Kambe's coupling scheme for a Heisenberg magnet on a graph of five sites and eight bonds

Site i has spin sᵢ and spin vector Sᵢ (ħ = 1). Find the lowest eigenvalue E₀, and the fields h at which the magnetization jumps when −hΣᵢ Sᵢᶻ is added, for
  (a) H = −2S₁·S₂ + S₁·S₄ + S₁·S₅ + S₂·S₄ + S₂·S₅ + S₃·S₄ + S₃·S₅ + 2S₄·S₅, with all spins 1
  (b) H = S₁·S₂ + S₁·S₄ + S₁·S₅ + S₂·S₄ + S₂·S₅ + S₃·S₄ + S₃·S₅ + 4S₄·S₅, with all spins 1/2
  (c) H = 2S₁·S₂ + 3S₁·S₄ + 3S₁·S₅ + 3S₂·S₄ + 3S₂·S₅ + 3S₃·S₄ + 3S₃·S₅ + 6S₄·S₅, with all spins 1/2
  (d) H = 6S₁·S₂ + 2S₁·S₄ + 2S₁·S₅ + 2S₂·S₄ + 2S₂·S₅ + 2S₃·S₄ + 2S₃·S₅ + 3S₄·S₅, with all spins 1

(a) Let A = S₁ + S₂, B = A + S₃, C = S₄ + S₅, S = B + C. Then
  H = −2S₁·S₂ + 2S₄·S₅ + B·C = −A² − (1/2)B² + (1/2)C² + (1/2)S².
These squares commute, a group of spin p has the square p(p + 1), and only the triangle rule ties their spins. For each spin of each group, keep the least sum of the terms within it, with the spins of its two parts that reach it:
  For A, spin 0 gives 0; 1 gives −2; 2 gives −6
  For B, spin 0 from (1, 1) gives −2; 1 from (2, 1) gives −6 − 1 = −7; 2 from (2, 1) gives −6 − 3 = −9; 3 from (2, 1) gives −6 − 6 = −12
  For C, spin 0 gives 0; 1 gives 1; 2 gives 3
  For S, spin 0 from (1, 1) gives −7 + 1 = −6; 1 from (3, 2) gives −12 + 3 + 1 = −8; 2 from (3, 1) gives −12 + 1 + 3 = −8; 3 from (3, 0) gives −12 + 6 = −6; 4 from (3, 1) gives −12 + 1 + 10 = −1; 5 from (3, 2) gives −12 + 3 + 15 = 6

So E₀ = −8, at total spin 1 or 2. Minimizing each square separately would give −12, 50% too low. The slopes of the lower convex hull of the last line are the fields: the magnetization jumps to 3 at h = 2, to 4 at h = 5 and to 5 at h = 7.

(b) With the same groups,
  H = S₁·S₂ + 4S₄·S₅ + B·C = (1/2)A² − (1/2)B² + (3/2)C² + (1/2)S² − 15/4.
The least partial sums are
  For A, spin 0 gives 0; 1 gives 1
  For B, spin 1/2 from (0, 1/2) gives −3/8; 3/2 from (1, 1/2) gives 1 − 15/8 = −7/8
  For C, spin 0 gives 0; 1 gives 3
  For S, spin 1/2 from (1/2, 0) gives −3/8 + 3/8 = 0; 3/2 from (3/2, 0) gives −7/8 + 15/8 = 1; 5/2 from (3/2, 1) gives −7/8 + 3 + 35/8 = 13/2

So E₀ = −15/4, at total spin 1/2. Minimizing each square separately would give −21/4, 40% too low. The magnetization jumps to 3/2 at h = 1 and to 5/2 at h = 11/2.

(c) With the same groups,
  H = 2S₁·S₂ + 6S₄·S₅ + 3B·C = A² − (3/2)B² + (3/2)C² + (3/2)S² − 6.
The least partial sums are
  For A, spin 0 gives 0; 1 gives 2
  For B, spin 1/2 from (0, 1/2) gives −9/8; 3/2 from (1, 1/2) gives 2 − 45/8 = −29/8
  For C, spin 0 gives 0; 1 gives 3
  For S, spin 1/2 from (1/2, 0) gives −9/8 + 9/8 = 0; 3/2 from (3/2, 0) gives −29/8 + 45/8 = 2; 5/2 from (3/2, 1) gives −29/8 + 3 + 105/8 = 25/2

So E₀ = −6, at total spin 1/2. Minimizing each square separately would give −21/2, 75% too low. The magnetization jumps to 3/2 at h = 2 and to 5/2 at h = 21/2.

(d) With the same groups,
  H = 6S₁·S₂ + 3S₄·S₅ + 2B·C = 3A² − B² + (1/2)C² + S² − 18.
The least partial sums are
  For A, spin 0 gives 0; 1 gives 6; 2 gives 18
  For B, spin 0 from (1, 1) gives 6; 1 from (0, 1) gives −2; 2 from (1, 1) gives 6 − 6 = 0; 3 from (2, 1) gives 18 − 12 = 6
  For C, spin 0 gives 0; 1 gives 1; 2 gives 3
  For S, spin 0 from (1, 1) gives −2 + 1 = −1; 1 from (1, 0) gives −2 + 2 = 0; 2 from (1, 1) gives −2 + 1 + 6 = 5; 3 from (1, 2) gives −2 + 3 + 12 = 13; 4 from (2, 2) gives 3 + 20 = 23; 5 from (3, 2) gives 6 + 3 + 30 = 39

So E₀ = −1 − 18 = −19, at total spin 0. Minimizing each square separately would give −30, 58% too low. The magnetization jumps to 1 at h = 1, to 2 at h = 5, to 3 at h = 8, to 4 at h = 10 and to 5 at h = 16.